An electron in a disc with a magnetic field and a flux line: local-energy bounds

In effective atomic units, H = ½(−i∇ + A)² acts in the 2D continuum region r < 2, with ψ = 0 at r = 2. The vector potential A_φ = ½r + (1/3)/r describes a uniform field B = 1 and a line of 1/3 flux quanta at the centre. States go as e^(imφ). The wave function is regular at r = 0. Bound E, the second level with m = 0, from both sides. Levels are counted within that sector.

Bounds, including intermediate ones, are rounded outwards (lower ones down, upper ones up). Gaps and shortfalls come from the printed numbers.

Here ½(m/r + A_φ)² = (1/18)/r² + 1/6 + 0.125r², so the kinetic energy has angular momentum 1/3. Since 1/6 + 0.125r² ≥ 1/6, and the second level without it is at least 4.549, E ≥ 4.715.

Put r = 2x and write the radial function as r^(1/3) f(x). On 0 < x < 1,
  Hf = [−3x f″ − 5f′ + (4x + 12x³)f]/(24x).
The boundary condition is f(1) = 0. Any such f with one simple node and a bounded local energy e = Hf/f is the second eigenfunction of H − e, with eigenvalue 0, so E lies between the extremes of e. The node is put at x = 9/19. For e to stay finite, f needs f′(0) = 0, f″(1) = −(5/3)f′(1) and f″(9/19) = −(95/27)f′(9/19).

The simplest choice is f = 1404783 − 14840280x² + 22280510x³ − 8759095x⁴ − 85918x⁵ = (1 − x)(9 − 19x)(156087 + 485604x − 467669x² − 4522x³). Then e = (13503534 + 1163393x + 1184x² + 2904580x³ − 2806014x⁴ − 27132x⁵)/(1873044 + 5827248x − 5612028x² − 54264x³), which is least near x = 0.47 and greatest at x = 1, so 4.22 ≤ E ≤ 7.25.

Degree 6 allows:
  f = (1 − x)(9 − 19x)(567 + 1764x + 130x² − 3780x³ + 1919x⁴) = 5103 − 37449x² − 4144x³ + 125581x⁴ − 125552x⁵ + 36461x⁶,
  f′ = −74898x − 12432x² + 502324x³ − 627760x⁴ + 218766x⁵,
  f″ = −74898 − 24864x + 1506972x² − 2511040x³ + 1093830x⁴,
  24x·Hf = 619596x + 136752x² − 7121096x³ + 10655344x⁴ − 4322384x⁵ − 551936x⁶ + 1652816x⁷ − 1506624x⁸ + 437532x⁹,
  e = (17211 + 57344x − 55739x² + 1512x³ + 2309x⁴ − 11340x⁵ + 5757x⁶)/(3402 + 10584x + 780x² − 22680x³ + 11514x⁴).
Expand both polynomials in x^j(1 − x)^(6 − j):
j | numerator | denominator | ratio
0 | 17211 | 3402 | 5.059
1 | 160610 | 30996 | 5.182
2 | 489146 | 104730 | 4.671
3 | 696216 | 154320 | 4.512
4 | 504016 | 105024 | 4.799
5 | 164844 | 31440 | 5.243
6 | 17054 | 3600 | 4.737
The denominators are positive, so f has no other zero and e is a weighted mean of the ratios. Rows 3 and 5, rounded outwards, prove 4.511 ≤ E ≤ 5.244. Subdivision sharpens that to 4.724 ≤ E ≤ 5.077, with e least near x = 0.47.

Degree 8 does better:
  f = (1 − x)(9 − 19x)(567 + 1764x + 247x² − 2908x³ − 1449x⁴ + 3652x⁵ − 1273x⁶) = 5103 − 36396x² + 428x³ + 73076x⁴ + 18188x⁵ − 141244x⁶ + 105032x⁷ − 24187x⁸,
  f′ = −72792x + 1284x² + 292304x³ + 90940x⁴ − 847464x⁵ + 735224x⁶ − 193496x⁷,
  f″ = −72792 + 2568x + 876912x² + 363760x³ − 4237320x⁴ + 4411344x⁵ − 1354472x⁶,
  24x·Hf = 602748x − 14124x² − 4176604x³ − 1544268x⁴ + 16804832x⁵ − 16832264x⁶ + 5342832x⁷ + 638384x⁸ − 1791676x⁹ + 1260384x¹⁰ − 290244x¹¹,
  e = (16743 + 51697x + 9472x² − 122566x³ + 65488x⁴ − 5072x⁵ − 5620x⁶ + 10956x⁷ − 3819x⁸)/(3402 + 10584x + 1482x² − 17448x³ − 8694x⁴ + 21912x⁵ − 7638x⁶).
Expand both polynomials in x^j(1 − x)^(8 − j):
j | numerator | denominator | ratio
0 | 16743 | 3402 | 4.922
1 | 185641 | 37800 | 4.911
2 | 840155 | 170826 | 4.918
3 | 1957511 | 404220 | 4.843
4 | 2576143 | 534876 | 4.816
5 | 1967663 | 403248 | 4.880
6 | 842953 | 171204 | 4.924
7 | 186277 | 38640 | 4.821
8 | 17279 | 3600 | 4.800
Rows 8 and 6, rounded outwards, prove 4.799 ≤ E ≤ 4.924.

The next level in the sector is Δ ≈ 5.97 higher. Polynomials that share a numerical solution's node, near x = 0.4744, are fitted to flatten e about its energy. Checked exactly, they give:
degree | lower | upper | gap/Δ | seconds
7 | 4.74 | 4.97 | 0.039 | 0.01
9 | 4.868 | 4.881 | 0.0022 | 0.02
11 | 4.87493 | 4.87523 | 5.0e-5 | 0.02
13 | 4.8750846 | 4.8750902 | 9.4e-7 | 0.05

At E ≈ 4.875 the eigenfunction's series begins 1 − 7.06x² + 14.5x⁴, and f/5103 begins 1 − 7.13x² + 0.0839x³ + 14.3x⁴ + 3.56x⁵. The printed f of degree 8 has ⟨r⟩ ≈ 0.9930, against 0.9929 for the eigenfunction (both uncertified). Its bounds are 0.021 Δ apart, while its mean energy is only 1.9e-6 Δ above E (from unrounded values). With the node held at 9/19, the fit of degree 13 gives only 4.857 ≤ E ≤ 4.895, a gap of 0.0064 Δ. The comparison bound falls short of the best upper bound by 0.027 Δ (potential's minimum).

Local-energy bounds on the lowest level at five values of m:
m | lower | upper
1 | 3.1306 | 3.1307
0 | 1.3489 | 1.3490
−1 | 1.2393 | 1.2394
−2 | 2.1307 | 2.1308
−3 | 3.3446 | 3.3447
So E lies above the lowest levels of m = 1, 0, −1, −2 and −3.